Relaxation rate of a kinetically constrained three-state chain

In equilibrium the sites of an infinite chain independently hold 0, 1 or 2, with probabilities 1/6, 1/2 and 1/3. Site i is redrawn at rate 1 in the surroundings 0·0, 0·1, 0·2, 1·1, 1·2, 2·0, 2·1, 2·2 (the dot is site i), and is frozen otherwise. Bound the generator's gap Δ.

All bounds are rounded outwards (lower ones down, upper ones up). The percentage width comes from the printed bounds, as does the percentage after “at least”, which is rounded down.

Minus the generator is H = Σhᵢ, where hᵢ = g(1 − average over site i), and the rate g depends on the context, which is written with a dot for that site. A site with 1 on its right is always mobile, so that string can spread to free any site, and only constants are invariant.

On 2 free sites (in parentheses) between fixed ones, the slowest blocks of H are
0(00,01,02,10,11,12,20,21,22)0 (and 1 more with this spectrum): [[10,−3,−2,−3,0,0,−2,0,0], [−1,8,−2,0,−3,0,0,−2,0], [−1,−3,9,0,0,−3,0,0,−2], [−1,0,0,3,0,0,−2,0,0], [0,−1,0,0,3,0,0,−2,0], [0,0,−1,0,0,3,0,0,−2], [−1,0,0,−3,0,0,9,−3,−2], [0,−1,0,0,−3,0,−1,7,−2], [0,0,−1,0,0,−3,−1,−3,8]]/6, characteristic polynomial x(x − 1)²(x − 2)²(2x² − 4x + 1)², eigenvalues 0, (2 − √2)/2 (×2), 1 (×2), (2 + √2)/2 (×2), 2 (×2)
1(00,01,02,11,12,20,21,22)0: [[5,−3,−2,0,0,0,0,0], [−1,8,−2,−3,0,0,−2,0], [−1,−3,9,0,−3,0,0,−2], [0,−1,0,3,0,0,−2,0], [0,0,−1,0,3,0,0,−2], [0,0,0,0,0,5,−3,−2], [0,−1,0,−3,0,−1,7,−2], [0,0,−1,0,−3,−1,−3,8]]/6, characteristic polynomial x(x − 2)(12x² − 24x + 11)(6x² − 12x + 5)(2x² − 4x + 1), eigenvalues 0, (2 − √2)/2, (6 − √6)/6, (6 − √3)/6, (6 + √3)/6, …

A short certificate, checked exactly, is M = 0.58{h₁,h₂} + 0.42{h₂,h₃} + {h₁,h₃} + ΣᵢΣ_P aᵢ(P) Pᵢ ≥ 0, where h = ΣP, with one projector P for each context:
context | a₁, a₂, a₃ | 1 − Σa
0·0 | −0.3, 0.68, 0.25 | 0.37
0·1 | 0.3, 0.15, 0.18 | 0.37
0·2 | 0.2, 0.2, 0.23 | 0.37
1·1 | 0.3, 0.33, 0 | 0.37
1·2 | 0.31, 0.35, −0.03 | 0.37
2·0 | −0.45, 0.65, 0.43 | 0.37
2·1 | 0.34, 0.2, 0.09 | 0.37
2·2 | 0.35, 0.15, 0.13 | 0.37
The anticommutators have total weight 1 at each distance up to 2, as in H², and farther terms commute and have products ≥ 0. So the translates of M add up to at most H² − 0.37H, and Δ ≥ 0.37.

Upper bounds. A test function Σₓe^(ikx)uₓ gives Δ ≤ f/S, its Dirichlet form over its variance, per site. Below, [w] is 1 where the string w occurs and 0 elsewhere. For u = [10] at k = π, f sums probability × rate × |change|² over one direction of each move that contributes: 0(1→0)0 1/72 × 1/6 × 1; 0(2→1)0 1/108 × 1/2 × 1; 1(1→0)1 1/8 × 1/6 × 1; 1(1→0)2 1/12 × 1/6 × 1; 1(2→0)1 1/12 × 1/6 × 1; 1(2→0)2 1/18 × 1/6 × 1; 2(1→0)0 1/36 × 1/6 × 1; 2(2→1)0 1/54 × 1/2 × 1. S is the Fourier sum of the covariances at all distances. The best few distinct bounds from each length of string, with k the best multiple of π/2 or π/3 for each u:
u | mean | covariance at distance 0, 1, … | k | S | f | Δ ≤
[0] | 1/6 | 5/36 | 0 | 5/36 | 55/432 | 11/12
[10] | 1/12 | 11/144, −1/144 | π | 13/144 | 17/216 | 34/39
[11] | 1/4 | 3/16, 1/16 | 0 | 5/16 | 17/48 | 17/15
[100] | 1/72 | 71/5184, −1/5184, −1/5184 | π | 71/5184 | 19/1296 | 76/71
[110] | 1/24 | 23/576, −1/576, −1/576 | π | 23/576 | 5/108 | 80/69
Optimizing u on 1, 2, 3, 4, 5 sites (2, 6, 18, 54, 162 parameters, 0.2 s) gives Δ ≤ 11/12, 0.776, 0.633, 0.61634, 0.61624 at k = 0, π, π, π, π.

Lower bounds. Let εₘ be the least nonzero level of m consecutive terms with the worst fixed boundary. Terms more than 1 apart commute, so their products are ≥ 0, and ‖h‖ ≤ 1. Squaring the block and adding its translates, as Knabe did, then gives Δ ≥ (mεₘ − 1)/(m − 1), which no length below makes positive. Gosset and Mozgunov's weights j(m + 1 − j) on the terms give (35/32)(ε₅ − 1/7) at m = 5. More flexibly, a semidefinite program makes Σᵢⱼhᵢhⱼ/(m − |i − j|) − γΣhᵢ/m + Y⊗1 − 1⊗Y ≥ 0 on the block, where Y acts on the excited states of m − 1 terms, within each class of strings that they connect. Over all translates Y cancels and only distant products are missing, so H² ≥ γH and Δ ≥ γ.
m | largest matrix | εₘ ≥ | that boundary | Gosset–Mozgunov | unknowns in Y | γ | seconds
2 | 9 | 0.2928 | 0…0 | none | 24 | 0.00837 | 0.05
3 | 27 | 0.1447 | 1…0 | none | 316 | 0.555 | 0.2
4 | 81 | 0.1496 | 1…0 | none | 3159 | 0.61590 | 8
5 | 243 | 0.1497 | 1…0 | 0.00748 | – | not run | 0.2

What mattered at m = 3. Each version of that inequality is limited by a worst block state (uncertified), whose products at distance 0, 1, … add up to about the best γ, in units of its energy. With Y = 0 it has 22, 52, 26% of its energy on successive terms, whereas Y forces equal shares.
version | % of its energy in the leading contexts | products by distance | γ
Y = 0 | 2·0: 49, 0·0: 25, 1·1: 19, 1·2: 4, the rest: 3 | 1.000, −1.297, 0.057 | none
no products beyond distance 1 | 1·1: 21, 2·0: 17, 1·2: 15, 0·1: 15, the rest: 32 | 1.000, −0.620 | 0.379
full | 1·1: 28, 1·2: 21, 0·1: 16, 2·0: 10, the rest: 25 | 1.000, −0.535, 0.091 | 0.555

So 0.61590 ≤ Δ ≤ 0.61624, a width of 0.055% of the upper bound. The level ε₅ ≤ 0.1498, with ≈0, <1, 23, 53, 24% of its energy on successive terms, lies at least 75% below Δ: the ends put it inside the bulk gap.